Two coupled potential curves

(a) A particle on the line with two internal states has H = −d²/dx² + [[V₁, C], [C, V₂]] (ħ²/2m = 1), with V₁ = x² + 2x, V₂ = x² − x + 2 and C = x/2. Enclose its lowest energy E₀.
(b) As in (a), with V₁ = x² + 4x.

Bounds are rounded outwards (lower ones down, upper ones up). Gaps and percentages come from the rounded numbers as printed.

(a) Each channel obeys −d²/dx² ≥ W′ − W² with a W of its own. So with Uᵢ = Vᵢ + Wᵢ′ − Wᵢ², H ≥ E if U₁ > E and (U₁ − E)(U₂ − E) ≥ C² everywhere.

Take W₁ = W₂ = 2x/3 + 2/3, and E = −5/12. Then
  U₁ − E = 5x²/9 + 10x/9 + 23/36 = (5/9)(x + 1)² + 1/12
  U₂ − E = 5x²/9 − 17x/9 + 95/36
  (U₁ − E)(U₂ − E) − C² = 25x⁴/81 − 35x³/81 − 19x²/36 + 559x/324 + 2185/1296 = (x + 1)²[(25/81)(x − 17/10)² + 53/216] + (1/8)(x + 2)² + 7/144
so E₀ ≥ −5/12 > −0.417.

Upper bound. Put exp(−a(x − bᵢ)²/2) in channel i, with overlap exp(−a(b₁ − b₂)²/4). For a = 1, b₁ = −1 and b₂ = −1, the channels' energies are 1/2 + 1/2 − 1 = 0 and 1/2 + 1/2 + 4 = 5, and their coupling is −1/2. So E₀ ≤ 5/2 − √((5/2)² + 1/4) = 5/2 − √26/2 < −0.049.

So −0.417 ≤ E₀ ≤ −0.049, a gap of 37% of the height above the lower adiabatic curve's minimum (0.996). Numerically (uncertified) E₀ ≈ −0.0544. On the same scale the lower bound misses it by 36%, and the upper by 0.54%.

(b) Take W₁ = W₂ = 2x/3 + 4/3, and E = −7/2. Then
  U₁ − E = 5x²/9 + 20x/9 + 43/18 = (5/9)(x + 2)² + 1/6
  U₂ − E = 5x²/9 − 25x/9 + 79/18
  (U₁ − E)(U₂ − E) − C² = 25x⁴/81 − 25x³/81 − 287x²/108 + 505x/162 + 3397/324 = (x + 2)²[(25/81)(x − 5/2)² + 1379/3996] + (1/148)(x + 43/3)²
so E₀ ≥ −7/2 = −3.5.

For a = 1, b₁ = −2 and b₂ = −2, the channels' energies are 1/2 + 1/2 − 4 = −3 and 1/2 + 1/2 + 8 = 9, and their coupling is −1. So E₀ ≤ 3 − √(6² + 1) = 3 − √37 < −3.0827.

So −3.5000 ≤ E₀ ≤ −3.0827, a gap of 42% of the height above the lower adiabatic curve's minimum (1.00). Numerically (uncertified) E₀ ≈ −3.08364. On the same scale the lower bound misses it by 42%, and the upper by 0.094%.